Moments of a positive wave function for a sextic potential in three dimensions

(a) A particle in three dimensions has H = −∇² + V with V = r⁶/4 + 2r⁴ + 10r² (ħ²/2m = 1). E₀ is its lowest energy. Enclose E₀ by the method of Handy and Bessis, with no trial state.
(b) E₀ is its lowest energy with angular momentum ℓ = 3. The rest is as in (a).

Bounds are rounded outwards (lower ones down, upper ones up). Gaps and percentages come from the rounded numbers as printed.

(a) The ground state has no node, so work among radial states. Here ∇²ψ = ψ″ + 2ψ′/r, with weight r².

The lowest eigenfunction ψ is positive, so μₙ = (r²ⁿ e^(−r⁴/8 − r²), ψ) are moments of a positive measure; set μ₀ = 1. Moving H onto the test function gives Eμₙ = (H(r²ⁿ e^(−r⁴/8 − r²)), ψ), which fixes each next moment.

Eμ₀ = 6μ₀ + 17μ₁/2 gives μ₁ = (2E − 12)/17. Now μ₁ ≥ 0, that is E ≥ 6.

Eμ₁ = −6μ₀ + 14μ₁ + 21μ₂/2 gives μ₂ = (4E² − 80E + 540)/357. By Cauchy–Schwarz, μ₀μ₂ − μ₁² ≥ 0, that is −4E² − 88E + 1539 ≥ 0. Its real zeros are near −33.5 and 11.489. It is negative for E ≥ 11.5, so E₀ < 11.5.

Eμ₂ = −20μ₁ + 22μ₂ + 25μ₃/2 gives μ₃ = (8E³ − 336E² + 6280E − 33840)/8925. By Cauchy–Schwarz, μ₁μ₃ − μ₂² ≥ 0, that is −4E⁴ − 8E³ + 5027E² − 52740E + 77355 ≥ 0. Its real zeros are near −40.9, 1.76, 9.8396 and 27.3. It is negative on [6, 9.83], so E₀ > 9.83.

So 9.83 ≤ E₀ ≤ 11.50, a gap of 16% of the zero-point energy. Numerically (uncertified) E₀ ≈ 10.206. On the same scale the lower bounds 6.00 and 9.83 miss it by 41% and 3.7%, and the upper by 13%.

(b) Writing ψ = r³Yf(r), with Y a spherical harmonic, makes f a radial function in 9 dimensions, with ∇²f = f″ + 8f′/r and weight r⁸.

The lowest eigenfunction f is positive, so μₙ = (r²ⁿ e^(−r⁴/8 − r²), f) are moments of a positive measure; set μ₀ = 1. Moving H onto the test function gives Eμₙ = (H(r²ⁿ e^(−r⁴/8 − r²)), f), which fixes each next moment.

Eμ₀ = 18μ₀ + 23μ₁/2 gives μ₁ = (2E − 36)/23. Now μ₁ ≥ 0, that is E ≥ 18.

Eμ₁ = −18μ₀ + 26μ₁ + 27μ₂/2 gives μ₂ = (4E² − 176E + 2700)/621. By Cauchy–Schwarz, μ₀μ₂ − μ₁² ≥ 0, that is −4E² − 40E + 6777 ≥ 0. Its real zeros are near −46.5 and 36.464. It is negative for E ≥ 36.5, so E₀ < 36.5.

Eμ₂ = −44μ₁ + 34μ₂ + 31μ₃/2 gives μ₃ = (8E³ − 624E² + 22120E − 269136)/19251. By Cauchy–Schwarz, μ₁μ₃ − μ₂² ≥ 0, that is −4E⁴ + 136E³ + 10697E² − 410724E + 2225637 ≥ 0. Its real zeros are near −54.1, 6.65, 30.221 and 51.2. It is negative on [18, 30.2], so E₀ > 30.2.

So 30.2 ≤ E₀ ≤ 36.5, a gap of 19% of the height above the bottom of the well. Numerically (uncertified) E₀ ≈ 32.91. On the same scale the lower bounds 18.0 and 30.2 miss it by 45% and 8.2%, and the upper by 11%.